Ten pairs in 30 evenly spaced levels, with a repulsion that is offset near the Fermi level

A grain has 30 twofold levels at ε₁, …, ε₃₀ = 0, 1, …, 29. With b_i† creating a pair in level i and n_i = b_i†b_i = 0 or 1, H = Σ 2ε_i n_i − Σ G_ij b_i†b_j, where G_ij = 0 if both i and j lie in 9…12, and −1 otherwise. Bound the lowest energy E of 20 electrons that are all paired (3.0×10⁷ states).

Bounds are rounded outwards (lower ones down, upper ones up). Gaps come from the printed numbers.

The best single filling of ten levels gives E ≤ 90 + 8 = 98. Second-order perturbation theory lowers that by 1²/5 + 1²/7 + 1²/7 + 1²/7 + … (196 terms) ≈ 8.143, to 89.857, which the bounds below show to be under E. ⟨H⟩ is linear in the positive matrix P_ij = ⟨b_i†b_j⟩ of trace 10, and a single pair's energies are ≥ 0.31, 2.35, 4.38, 6.40, …, so E ≥ 10·0.31 = 3.10. Yang's cap of 10·21/30 = 7 on P's eigenvalues gives E ≥ 7·0.31 + 3·2.35 ≥ 9.22.

Projected BCS gives E ≤ 94.393, a gain of 3.607 on the single filling, and gaps are shares of that. Minimizing ⟨H⟩ under more and more conditions that every state obeys (⪰ 0 marks a Gram matrix) gives lower bounds:
(1) P ⪰ 0, ⟨n_i⟩ ≤ 1 and Σ⟨n_i⟩ = 10 (465 moments, 0.2 s): E ≥ 84.008, gap 288%. This optimum has |P(9,10)| = 0.79, above √((1 − ⟨n₉⟩)(1 − ⟨n₁₀⟩)) = √((1 − 1.00)(1 − 0.63)), which (2) forbids.
(2) Holes, ⟨b_i b_j†⟩ ⪰ 0 (465 moments, 0.2 s): E ≥ 93.190, gap 33%.
(3) Positive density matrices for all 435 sets of two levels (900 moments, 1 s): E ≥ 93.190, no gain to these digits.
(4) ⟨n_i n_j⟩ ⪰ 0 and Σ_j ⟨n_i n_j⟩ = 10⟨n_i⟩ (900 moments, 2 s): E ≥ 93.239, gap 32%. This optimum violates (5), with the eigenvalue −0.036 at k = 10.
(5) The 60 matrices ⟨m b_i†b_j + (1 − m) b_j b_i†⟩ ⪰ 0, with m = n_k or 1 − n_k and i, j ≠ k (900 moments, 4 s): E ≥ 93.279, gap 31%.
At (5), dropping (2) gives 93.201, (3) gives 93.190 and (4) gives 93.279.

Some of the moments at some of these optima (uncertified), beside the trial states':
optimum | (1) | (2) | (4) | (5) | projected BCS
⟨n₁⟩ | 1.00 | 0.99 | 0.99 | 0.99 | 0.99
⟨n₇⟩ | 1.00 | 0.98 | 0.98 | 0.98 | 0.99
⟨n₈⟩ | 1.00 | 0.96 | 0.96 | 0.96 | 0.99
⟨n₉⟩ | 1.00 | 0.87 | 0.91 | 0.90 | 0.99
⟨n₁₀⟩ | 0.63 | 0.73 | 0.81 | 0.82 | 0.99
⟨n₁₁⟩ | 0.24 | 0.27 | 0.20 | 0.18 | 0.01
⟨n₁₂⟩ | 0.13 | 0.15 | 0.10 | 0.11 | 0.01
⟨n₁₃⟩ | 0.00 | 0.03 | 0.02 | 0.02 | 0.01
⟨n₁₄⟩ | 0.00 | 0.02 | 0.02 | 0.02 | 0.01
⟨n₃₀⟩ | 0.00 | 0.002 | 0.002 | 0.002 | 0.001
P(10,1) | −0.25 | −0.02 | −0.01 | −0.01 | 0.01
P(10,9) | 0.79 | 0.19 | 0.13 | 0.13 | 0.01
P(10,11) | 0.39 | 0.40 | 0.34 | 0.29 | −0.03
P(10,12) | 0.28 | 0.28 | 0.21 | 0.23 | −0.03
P(10,30) | 0.00 | −0.02 | −0.02 | −0.02 | −0.01
P's top eigenvalue | 2.88 | 1.53 | 1.38 | 1.37 | 1.14

So E is 93.279 to 94.393, with the lower bound from step (5), whose own certificate isn't printed. Other sectors are bounded by separate runs of step (5) and of the trial states. With levels 10 and 11 blocked by single electrons (energy 9 + 10) and nine pairs in the rest, the total is 95.600 to 95.847. Breaking that pair changes the energy by 1.207 to 2.568, against 1 without interaction. With levels 9 and 11 blocked by single electrons (energy 8 + 10) and nine pairs in the rest, the total is 96.535 to 96.828. Breaking that pair changes the energy by 2.142 to 3.549, against 2 without interaction.